Building Bazley's bound for ¹A₁, ³B₂ and ¹B₂ in He₂H³⁺ (equilateral triangle, R = 2.5 bohr)

Two electrons move in the continuum around fixed nuclei: He(1), He(2) and H form an equilateral triangle of side R, where R = 2.5. In atomic units Ĥ = h₁ + h₂ + 1/r₁₂, with h = −∇²/2 − 2/r_He(1) − 2/r_He(2) − 1/r_H. Energies omit the nuclear repulsion, 2·2/2.5 + 4/2.5 = 3.2. The point group is C2v, with He(1) at (0, 1.25, −0.43), He(2) at (0, −1.25, −0.43) and H at (0, 0, 1.73). In each of the sectors ¹A₁ (totally symmetric), ³B₂ (transforming like y) and ¹B₂, the levels are E₀ ≤ E₁ ≤ …, with each multiplet counted once. Which configurations carry the lower bound on E₀?

Bounds are rounded outwards (lower ones down, upper ones up). Gaps and percentages come from the printed numbers.

The states of h below −0.65 are counted by the eigenvalues above 1 of its Birman–Schwinger kernel. Expanding that in 1950 Sturmians, with a bound on the rest, shows that eigenvalue number 28 is at most 0.967, so there are only 27: 11×a₁ + 7×b₂ + 6×b₁ + 3×a₂. Gaussian orbitals |i⟩ approximate those, and 2×b₁ + 3×a₁ + 3×b₂ + a₂ more, marked °, allow for correlation. Bounds on their residuals prove h ≥ Σ eᵢ|i⟩⟨i| − 0.65(1 − P), where P projects on all 36. These are the main ones used below, with their radius about the centre of charge, their mean inverse distance from each kind of centre (which shows where they sit) and their e:

orbital | √⟨r²⟩ | ⟨1/r_He(1)⟩ | ⟨1/r_H⟩ | e
1a₁ | 1.44 | 1.15 | 0.43 | −3.3193
1b₂ | 1.55 | 1.26 | 0.40 | −3.1119
2a₁ | 1.87 | 0.52 | 1.08 | −2.0729
3a₁ | 2.0 | 0.66 | 0.36 | −1.5856
4a₁ | 2.7 | 0.47 | 0.41 | −1.4138
3b₂ | 3.2 | 0.46 | 0.27 | −1.2035
7a₁ | 3.6 | 0.36 | 0.36 | −0.9073
9a₁ | 4.9 | 0.27 | 0.24 | −0.7865
12a₁° | 3.3 | 0.59 | 0.35 | −0.4536
14a₁° | 3.2 | 0.96 | 0.33 | −0.2744
10b₂° | 3.4 | 0.98 | 0.33 | −0.1374

Without repulsion a configuration has its bare energy, the sum of its e. A state with an electron outside P is only known to lie above −3.3193 − 0.65 = −3.9693, a ceiling on every bound from these orbitals. Bazley's projection restores part of the repulsion: by Cauchy–Schwarz, 1/r₁₂ is at least the operator that is (Q r₁₂ Q)⁻¹ on a set Q of configurations and 0 elsewhere, so that replacement lowers every level. A bound is set either by an eigenvalue of the matrix inside Q or by something left outside. Q starts from the lowest configuration. Each later step adds the lowest one outside if that holds the bound down, and otherwise the one that gains most at that step. The first few give a certificate: with their bare energies D on a diagonal and a rounded matrix M ≥ Q r₁₂ Q, completing squares in D + M⁻¹ − x leaves as many negative ones as there are eigenvalues below x. That is done with the exact M⁻¹ and shown rounded, without terms under 0.0005, and rounding M and x can leave it a little below the table's row for the same configurations. The conclusions use each table's last row, and not these short certificates.

¹A₁ has 14·15/2 (a₁⊗a₁) + 10·11/2 (b₂⊗b₂) + 8·9/2 (b₁⊗b₁) + 4·5/2 (a₂⊗a₂) = 206 configurations. From above, 256 correlated Gaussians give −6.0618, which leaves 0.5768 to recover from bare (1a₁)².

added to Q | its bare energy | bound set by | E₀ ≥ | recovered
(1a₁)² | −3.3193 − 3.3193 = −6.6386 | (1b₂)² | −6.2238 | 71.9%
(1b₂)² | −3.1119 − 3.1119 = −6.2238 | Q's matrix | −6.0981 | 93.7%
1a₁ 4a₁ | −3.3193 − 1.4138 = −4.7331 | Q's matrix | −6.0918 | 94.8%
1a₁ 3a₁ | −3.3193 − 1.5856 = −4.9049 | Q's matrix | −6.0881 | 95.4%
1a₁ 14a₁° | −3.3193 − 0.2744 = −3.5937 | Q's matrix | −6.0864 | 95.7%
1a₁ 9a₁ | −3.3193 − 0.7865 = −4.1058 | Q's matrix | −6.0843 | 96.1%
1a₁ 12a₁° | −3.3193 − 0.4536 = −3.7729 | Q's matrix | −6.0821 | 96.5%
all 206 |  | Q's matrix | −6.0728 | 98.1%

For the first three, with x = −6.093:

rows of M | rows of M⁻¹, to four decimals | diagonal of D + M⁻¹ − x
1.766  −0.719  −0.294 | 0.6824  0.2599  0.0619 | 0.1368
−0.719  1.860  0.117 | 0.2599  0.6381  0.0006 | 0.5073
−0.294  0.117  2.749 | 0.0619  0.0006  0.3704 | 1.7303

The quadratic form is about 1.730(v₃ + 0.036v₁)² + 0.507(v₂ + 0.512v₁)² + 0.0014v₁². Outside Q nothing is below 1a₁ 2a₁ at −5.3922, so E₀ ≥ −6.093, against the table's −6.0918.

³B₂ has 14·10 (a₁⊗b₂) + 8·4 (b₁⊗a₂) = 172 configurations. From above, 128 correlated Gaussians give −6.0074, which leaves 0.4238 to recover from bare 1a₁ 1b₂.

added to Q | its bare energy | bound set by | E₀ ≥ | recovered
1a₁ 1b₂ | −3.3193 − 3.1119 = −6.4312 | Q's matrix | −6.0371 | 93.0%
1b₂ 3a₁ | −3.1119 − 1.5856 = −4.6975 | Q's matrix | −6.0295 | 94.8%
1b₂ 4a₁ | −3.1119 − 1.4138 = −4.5257 | Q's matrix | −6.0261 | 95.6%
1b₂ 12a₁° | −3.1119 − 0.4536 = −3.5655 | Q's matrix | −6.0246 | 95.9%
1b₂ 7a₁ | −3.1119 − 0.9073 = −4.0192 | Q's matrix | −6.0234 | 96.2%
1a₁ 3b₂ | −3.3193 − 1.2035 = −4.5228 | Q's matrix | −6.0221 | 96.5%
1b₂ 9a₁ | −3.1119 − 0.7865 = −3.8984 | Q's matrix | −6.0210 | 96.8%
all 172 |  | Q's matrix | −6.0145 | 98.3%

For the first three, with x = −6.029:

rows of M | rows of M⁻¹, to four decimals | diagonal of D + M⁻¹ − x
2.55  −0.39  −0.28 | 0.4066  0.0665  0.0387 | 0.0044
−0.39  2.36  0.04 | 0.0665  0.4347  0.0004 | 1.7662
−0.28  0.04  2.87 | 0.0387  0.0004  0.3522 | 1.8555

The quadratic form is about 1.856(v₃ + 0.021v₁)² + 1.766(v₂ + 0.038v₁)² + 0.0011v₁². Outside Q nothing is below 1b₂ 2a₁ at −5.1848, so E₀ ≥ −6.029, against the table's −6.0261.

¹B₂ has 14·10 (a₁⊗b₂) + 8·4 (b₁⊗a₂) = 172 configurations. From above, 256 correlated Gaussians give −5.3391, which leaves 1.0921 to recover from bare 1a₁ 1b₂.

added to Q | its bare energy | bound set by | E₀ ≥ | recovered
1a₁ 1b₂ | −3.3193 − 3.1119 = −6.4312 | Q's matrix | −5.5216 | 83.3%
1b₂ 3a₁ | −3.1119 − 1.5856 = −4.6975 | Q's matrix | −5.5120 | 84.2%
1a₁ 3b₂ | −3.3193 − 1.2035 = −4.5228 | Q's matrix | −5.5044 | 84.9%
1b₂ 2a₁ | −3.1119 − 2.0729 = −5.1848 | Q's matrix | −5.4977 | 85.5%
1a₁ 10b₂° | −3.3193 − 0.1374 = −3.4567 | Q's matrix | −5.4918 | 86.0%
1b₂ 14a₁° | −3.1119 − 0.2744 = −3.3863 | Q's matrix | −5.4847 | 86.7%
1b₂ 4a₁ | −3.1119 − 1.4138 = −4.5257 | Q's matrix | −5.4794 | 87.2%
all 172 |  | Q's matrix | −5.4141 | 93.1%

For the first three, with x = −5.506:

rows of M | rows of M⁻¹, to four decimals | diagonal of D + M⁻¹ − x
1.100  −0.195  −0.201 | 0.9341  0.0835  0.0561 | 0.0089
−0.195  2.089  0.139 | 0.0835  0.4876  −0.0162 | 1.2961
−0.201  0.139  3.139 | 0.0561  −0.0162  0.3229 | 1.3061

The quadratic form is about 1.306(v₃ + 0.043v₁ − 0.012v₂)² + 1.296(v₂ + 0.065v₁)² + 0.0011v₁². Outside Q nothing is below 1b₂ 2a₁ at −5.1848, so E₀ ≥ −5.506, against the table's −5.5044.

Taking out of the full Q every configuration with an orbital of one symmetry lowers the bounds by:

orbitals | ¹A₁ | ³B₂ | ¹B₂
a₁ | 0.5658 (to bare (1a₁)²) | 0.4167 (to bare 1a₁ 1b₂) | 1.0171 (to bare 1a₁ 1b₂)
b₂ | 0.1510 (to bare (1b₂)²) | 0.4167 (to bare 1a₁ 1b₂) | 1.0171 (to bare 1a₁ 1b₂)
b₁ | 0.0021 | 0.0005 | 0.0107
a₂ | 0.0002 | 0.0005 | 0.0107

The full bounds took 21 s. In the vector that attains each (uncertified), the slack comes from the projected repulsion and from replacing h by e. Those two parts reach from the unrounded bound up to that vector's own true energy, and so need not add up to the gap to the Gaussians' upper bound. That gap is also given relative to the ionization energy (the ion's ground energy, from a separate trial function, less this level's upper bound: −3.317 + 6.061 = 2.744 for ¹A₁, −3.317 + 6.007 = 2.690 for ³B₂, −3.317 + 5.339 = 2.022 for ¹B₂).

sector | leading weights | true − projected repulsion | ⟨h₁ + h₂⟩ − bare | gap
¹A₁ | (1a₁)² 0.771, (1b₂)² 0.224, 1a₁ 4a₁ 0.0016 | 0.4721 − 0.4644 = 0.0077 | 0.0051 | 0.0110 (0.40%)
³B₂ | 1a₁ 1b₂ 0.996, 1b₂ 3a₁ 0.0017, 1b₂ 4a₁ 0.00057 | 0.4124 − 0.4103 = 0.0021 | 0.0053 | 0.0071 (0.26%)
¹B₂ | 1a₁ 1b₂ 0.950, 1b₂ 2a₁ 0.022, 1b₂ 3a₁ 0.0075 | 1.0142 − 0.9294 = 0.0848 | 0.0085 | 0.0750 (3.7%)